Ground-state bootstrap of a soft mode with three components

On the whole of ℝ³, with ħ = 1, H = ½(p_x² + p_y² + p_z²) + V and
  V = −(x² + y² + z²) + 0.25(x² + y² + z²)² + 3(x²y² + x²z² + y²z²) + 0.5(xy + yz + xz).
Bound the ground energy E₀ on both sides.

Bounds, including derived ones, are rounded outwards (lower ones down, upper ones up). Widths and growth factors come from the printed numbers, and keep two significant digits.

Expanded, V = 0.25x⁴ + 3.5x²y² + 3.5x²z² + 0.25y⁴ + 3.5y²z² + 0.25z⁴ − x² + 0.5xy + 0.5xz − y² + 0.5yz − z². The ground state is invariant under (x, y, z) → (−x, −y, −z), (y, z) → (z, y) and (x, y) → (y, x). The partial derivatives of V are
  V_x = x³ + 7xy² + 7xz² − 2x + 0.5y + 0.5z
  V_y = 7x²y + y³ + 7yz² + 0.5x − 2y + 0.5z
  V_z = 7x²z + 7y²z + z³ + 0.5x + 0.5y − 2z
Stationarity, ⟨[H, O]⟩ = 0, gives
  O = xp_x: ⟨p_x²⟩ = ⟨x⁴⟩ + 7⟨x²y²⟩ + 7⟨x²z²⟩ − 2⟨x²⟩ + 0.5⟨xy⟩ + 0.5⟨xz⟩
So E₀ = ⟨ε⟩, with ε = 0.75x⁴ + 10.5x²y² + 10.5x²z² + 0.75y⁴ + 10.5y²z² + 0.75z⁴ − 2x² + xy + xz − 2y² + yz − 2z².

Every state has ⟨O†O⟩ ≥ 0, and the ground state also has ⟨O†[H, O]⟩ ≥ 0, as O cannot lower its energy. For O = ∂_x + W, with a polynomial W, these are ⟨P⟩ ≥ 0 and ⟨N⟩ ≥ 0, where
  P = xV_x + W² − W_x, N = ½V_xx − 2WV_x + 0.5|∇W|², and likewise in the other variables.

From below:
  O = ∂_x + 0.6x: P₁ = x⁴ + 7x²y² + 7x²z² − 1.64x² + 0.5xy + 0.5xz − 0.6
  O = ∂_y + 0.6y: P₂ = 7x²y² + y⁴ + 7y²z² + 0.5xy − 1.64y² + 0.5yz − 0.6
  O = ∂_z + 0.6z: P₃ = 7x²z² + 7y²z² + z⁴ + 0.5xz + 0.5yz − 1.64z² − 0.6
  ε − 0.5P₁ − 0.5P₂ − 0.5P₃ = 0.25x⁴ + 3.5x²y² + 3.5x²z² + 0.25y⁴ + 3.5y²z² + 0.25z⁴ − 1.18x² + 0.5xy + 0.5xz − 1.18y² + 0.5yz − 1.18z² + 0.9
This equals −0.6 + vᵀGv, where the positive pivots of G's Gaussian elimination show that it is a sum of squares:
  v = (z², yz, y², xz, xy, x², 1), G = [0.25, 0, 0.24, 0, −0.1, 0.24, −0.59; 0, 3.02, 0, 0.1, 0.1, −0.1, 0.25; 0.24, 0, 0.25, −0.1, 0, 0.24, −0.59; 0, 0.1, −0.1, 3.02, 0.1, 0, 0.25; −0.1, 0.1, 0, 0.1, 3.02, 0, 0.25; 0.24, −0.1, 0.24, 0, 0, 0.25, −0.59; −0.59, 0.25, −0.59, 0.25, 0.25, −0.59, 1.5], pivots ≈ 0.25, 3.0, 0.020, 2.5, 2.4, 0.0098, 0.043
Hence E₀ ≥ −0.6.

From above:
  O = ∂_x + 4.4x + 0.1y + 0.1z: N₄ = −8.8x⁴ − 0.2x³y − 0.2x³z − 61.6x²y² − 61.6x²z² − 1.4xy³ − 1.4xy²z − 1.4xyz² − 1.4xz³ + 19.1x² − 4xy − 4xz + 3.4y² − 0.2yz + 3.4z² + 8.69
  O = ∂_y + 0.1x + 4.4y + 0.1z: N₅ = −1.4x³y − 61.6x²y² − 1.4x²yz − 0.2xy³ − 1.4xyz² − 8.8y⁴ − 0.2y³z − 61.6y²z² − 1.4yz³ + 3.4x² − 4xy − 0.2xz + 19.1y² − 4yz + 3.4z² + 8.69
  O = ∂_z + 0.1x + 0.1y + 4.4z: N₆ = −1.4x³z − 1.4x²yz − 61.6x²z² − 1.4xy²z − 0.2xz³ − 1.4y³z − 61.6y²z² − 0.2yz³ − 8.8z⁴ + 3.4x² − 0.2xy − 4xz + 3.4y² − 4yz + 19.1z² + 8.69
  −ε − 0.09N₄ − 0.09N₅ − 0.09N₆ = 0.042x⁴ + 0.144x³y + 0.144x³z + 0.588x²y² + 0.252x²yz + 0.588x²z² + 0.144xy³ + 0.252xy²z + 0.252xyz² + 0.144xz³ + 0.042y⁴ + 0.144y³z + 0.588y²z² + 0.144yz³ + 0.042z⁴ − 0.331x² − 0.262xy − 0.262xz − 0.331y² − 0.262yz − 0.331z² − 2.3463
This equals −3.2 + vᵀGv:
  v = (z², yz, y², xz, xy, x², 1), G = [0.042, 0.072, 0.038, 0.072, 0.035, 0.038, −0.1655; 0.072, 0.512, 0.072, 0.091, 0.09, 0.035, −0.131; 0.038, 0.072, 0.042, 0.036, 0.072, 0.038, −0.1655; 0.072, 0.091, 0.036, 0.512, 0.091, 0.072, −0.131; 0.035, 0.09, 0.072, 0.091, 0.512, 0.072, −0.131; 0.038, 0.035, 0.038, 0.072, 0.072, 0.042, −0.1655; −0.1655, −0.131, −0.1655, −0.131, −0.131, −0.1655, 0.8537], pivots ≈ 0.042, 0.39, 0.0075, 0.28, 0.15, 0.0012, 0.054
Hence E₀ ≤ 3.2.

Give weight 1 to x, y and z and weight 2 to each momentum. Both conditions, for all O up to a total weight, and stationarity, for products of two such O, form a semidefinite program in the moments. Its least and greatest ⟨H⟩ bound E₀, and its duals are checked exactly. The width between the bounds is relative to the zero-point energy, E₀ − min V ≈ 2.40.

constraints | free moments | lower | upper | width | seconds
⟨V⟩ with position moments only | 6 | −1.0400 | none | — | 0.03
weight 2, without ⟨O†[H, O]⟩ ≥ 0 | 6 | −0.53 | none | — | 0.04
weight 2 (13 operators) | 6 | −0.53 | 3.03 | 1.5 | 0.06
weight 3 (32 operators) | 15 | 1.329 | 1.76 | 0.18 | 0.1
weight 4 (71 operators) | 29 | 1.3614 | 1.382 | 0.0086 | 0.5
weight 5 (140 operators) | 54 | 1.362576 | 1.36280 | 9.3×10⁻⁵ | 2
weight 6 (259 operators) | 92 | 1.36259363 | 1.3625962 | 1.1×10⁻⁶ | 27

Trial states give E₀ ≤ 1.492 (Hartree product) and E₀ ≤ 1.36259413 (24 oscillator states a variable). The bootstrap's upper bound passes the first at weight 4.

With constraints left out at weight 5, each bound's distance from the opposite end of the best interval, [1.36259363, 1.36259413], grows by the factor in brackets:

restriction | lower | upper
momenta appear in no product | 1.322 (×2200) | 2.41 (×5100)
no product of two momenta | 1.36198 (×34) | 1.3683 (×28)
no O above weight 2 mixes variables | 0.08 (×71000) | 2.89 (×7400)
no O above weight 2 mixes three variables | 1.362547 (×2.6) | 1.3654 (×14)
⟨O†O⟩ only to weight 4 | 1.36246 (×7.4) | 1.3668 (×20)

The same constraints bound other means. The further columns are uncertified.

mean of | certified at weight 5 | a loose optimum at weight 2, without ⟨O†[H, O]⟩ ≥ 0 | Hartree product state
x² | [0.32971, 0.32980] | 0.8001 | 0.29
xy | [−0.01995, −0.01990] | −0.048 | 0 within 10⁻⁴
x⁴ | [0.33225, 0.33249] | 1.914 | 0.25
p_x² | [0.83205, 0.83217] | 0.31 | 0.86

The loose optimum has ⟨x⁴⟩/⟨x²⟩² = 2.99, while the true ratio is in [3.054, 3.059]. The covariance of x and y is in [−0.01995, −0.01990], so they are anticorrelated. The variance of x is at least 0.329, so the dipole sum rule makes its polarizability at least 4 × 0.329² ≥ 0.432.